Eight spin-polarized electrons on Haldane's sphere at 2l = 22 with Coulomb repulsion in the n = 1 level

N = 8 spin-polarized electrons share the 23 orbitals of one Landau level on a sphere, a finite shell with l = 11. That is the value 2l = (5/2) N + 2 of the conjugate Read–Rezayi ν = 2/5 state. With n_m the number of pairs of angular momentum 2l − m (m odd), and Haldane's pseudopotentials V_m as coefficients,
H = 0.4689 n₁ + 0.3683 n₃ + 0.2776 n₅ + 0.2373 n₇ + 0.2136 n₉ + 0.1981 n₁₁ + 0.1874 n₁₃ + 0.1799 n₁₅ + 0.1748 n₁₇ + 0.1714 n₁₉ + 0.1697 n₂₁.
These are the rounded values for 1/r (in units of e²/εℓ) in the n = 1 Landau level, with r the chord in magnetic lengths ℓ and radius √10. There is no neutralizing background. Bound the ground-state energy E.

Bounds are rounded outwards (lower ones down, upper ones up), and the certificate's constant down. Gaps come from the printed numbers, and the shares of the excess are rounded to sum to 100%.

The 11 numbers n_m ≥ 0 sum to 28. Spread evenly over the pair states they give 7.948, the mean energy of all 490,314 states. The occupations 11000000000111110000001 of the L_z orbitals give E ≤ 7.370. An unrestricted determinant (0.3 s) gives E ≤ 7.309. The best vector in 12,346 occupation states (0.9 s) gives E ≤ 7.191. Gaps to the best upper bound are given as shares of the 0.757 gained below that mean.

Minimizing ⟨H⟩ over mean n_m, under conditions that every state obeys, bounds E from below. The rank-k density multipole has the square G_k = 8 + 2 Σ R_k(m) n_m ≥ 0, where the 6j symbol in R_k(m) = 23(−1)^m{11 11 22−m; 11 11 k} makes it a polynomial in x = (22 − m)(23 − m)/264 − 1: R₁ = x, R₂ = (264 x² + x − 88)/175.
With G₁ alone, the minimum 6.487 has n₇ = 620/29 and n₉ = 192/29, where R₁ ≈ −0.091, −0.311 and G₁ = 0. Dually, with rounded multipliers, every V_m ≥ 0.2471 + 0.1079 R₁, and Σ R_k n_m ≥ −4, so E ≥ 28·0.2471 − 4·0.1079 ≥ 6.487.
With G₁ and G₂ alone, the minimum 6.901 has n₅ ≈ 16.99, n₇ ≈ 4.69 and n₂₁ ≈ 6.32, where R₂ ≈ −0.464, −0.491, 0.977 and G₁ = G₂ = 0. Dually, again with rounded multipliers, every V_m ≥ 0.2758 + 0.1558 R₁ + 0.0496 R₂, so E ≥ 28·0.2758 − 4·0.2054 ≥ 6.900.
With G₁, …, G₃ alone, the minimum 7.013 has n₁ ≈ 0.941, n₅ ≈ 17.31, n₁₃ ≈ 1.74 and n₁₅ ≈ 8.01, where R₃ ≈ −0.054, −0.241, 0.281, −0.034 and G₁ = G₂ = G₃ = 0.
With G₁, …, G₆ alone, the minimum 7.014 has n₁ ≈ 0.973, n₅ ≈ 17.17, n₁₃ ≈ 3.15, n₁₅ ≈ 6.19 and n₂₁ ≈ 0.511, where R₆ ≈ −0.443, −0.107, 0.038, −0.369, 0.841 and G₁ = G₂ = G₃ = G₆ = 0.
Each row gives the bound, and the multipole that its minimum violates most, both from unrounded n_m.
conditions | E ≥ | gap | worst multipole | time
G_k, k ≤ 1 | 6.487 | 93% | G₂ = −18 | <1 ms
G_k, k ≤ 2 | 6.901 | 38% | G₇ = −11 | <1 ms
G_k, k ≤ 3 | 7.013 | 24% | G₁₄ = −4.4 | 1 ms
G_k, k ≤ 4 | 7.013 | 24% | G₁₄ = −4.4 | 1 ms
G_k, k ≤ 5 | 7.013 | 24% | G₁₄ = −4.4 | 2 ms
G_k, k ≤ 6 | 7.014 | 23% | G₇ = −4.1 | 2 ms
G_k, k ≤ 8 | 7.018 | 23% | G₁₄ = −2.4 | 3 ms
G_k, k ≤ 10 | 7.018 | 23% | G₁₄ = −2.4 | 4 ms
G_k, k ≤ 12 | 7.018 | 23% | G₁₄ = −2.4 | 6 ms
G_k, k ≤ 16 | 7.022 | 22% | all ≥ 0 | 9 ms
Onsager's choice, subtracting the potential's own multipole expansion, gives 6.002 (gap 157%).

A rounded certificate for the full linear program subtracts
0.0968 G₁ + 0.0443 G₂ + 0.0114 G₃ + 0.0013 G₆ + 0.0009 G₇ + 0.0004 G₁₂ + 0.0012 G₁₃ + 0.001 G₁₄
from H, leaving the constant −1.25840 and pair energies ≥ 0.29567. So E ≥ 28·0.29567 − 1.25840 ≥ 7.020. The best trial state's excess of 0.171 over that sits, by unrounded values, in n₃ (36%), G₃ (28%), G₂ (20%), G₆ (5%), G₇ (3%) and G₁₃ (3%), with the other 5% in smaller terms. The unrounded certificate, which isn't printed, proves the stronger 7.022.

For cubic O, O†O + OO† has no three-body part, so it constrains the n_m too. Its positivity for O = a†a†a† (T1: 29 blocks up to 4×4, 60 ms) leaves the bound as it is. Adding O = a†a†a (T2: 33 blocks up to 11×11, 0.1 s) gives 7.120 (gap 9.4%). In all, 7.120 ≤ E ≤ 7.191, with the lower bound from the run with T2, whose own certificate isn't printed.

The mean n_m for m ≤ 19 at each optimum, and the structure factor from all the unrounded n_m (uncertified):
m | x | spread evenly | linear program | + T1, T2 | best trial
1 | 0.75 | 4.76 | 1.27 | 2.03 | 1.38
3 | 0.44 | 4.32 | 0 | 1.17 | 3.92
5 | 0.16 | 3.87 | 14.87 | 8.80 | 6.21
7 | −0.09 | 3.43 | 2.16 | 5.39 | 4.81
9 | −0.31 | 2.99 | 1.28 | 3.18 | 3.02
11 | −0.50 | 2.55 | 0.01 | 1.47 | 2.17
13 | −0.66 | 2.10 | 2.18 | 0.75 | 1.90
15 | −0.79 | 1.66 | 3.34 | 1.05 | 1.67
17 | −0.89 | 1.22 | 1.53 | 1.61 | 1.41
19 | −0.95 | 0.77 | 1.36 | 1.65 | 1.04
G_k/8 for k = 1, …, 12, linear program: 0, 0, 0, 1.90, 2.19, 0, 0, 0.76, 1.65, 1.88, 1.16, 0.
+ T1, T2: 0.00, 0.09, 0.31, 2.14, 0.81, 0.52, 0.47, 0.86, 1.22, 1.23, 0.95, 0.63.
Best trial: 0.00, 0.09, 0.52, 1.40, 1.12, 0.85, 0.84, 0.92, 0.91, 0.84, 0.75, 0.64.

Adding ⟨H⟩ ≤ 7.191 and extremizing each quantity proves that every ground state has ⟨n₁⟩ ≤ 3.60, ⟨n₃⟩ ≤ 6.68, 5.97 ≤ ⟨G₄⟩ ≤ 19.37 and G₁ ≤ 0.733. As L(L + 1) = 132 G₁, its angular momentum is L ≤ 9, out of a possible 60.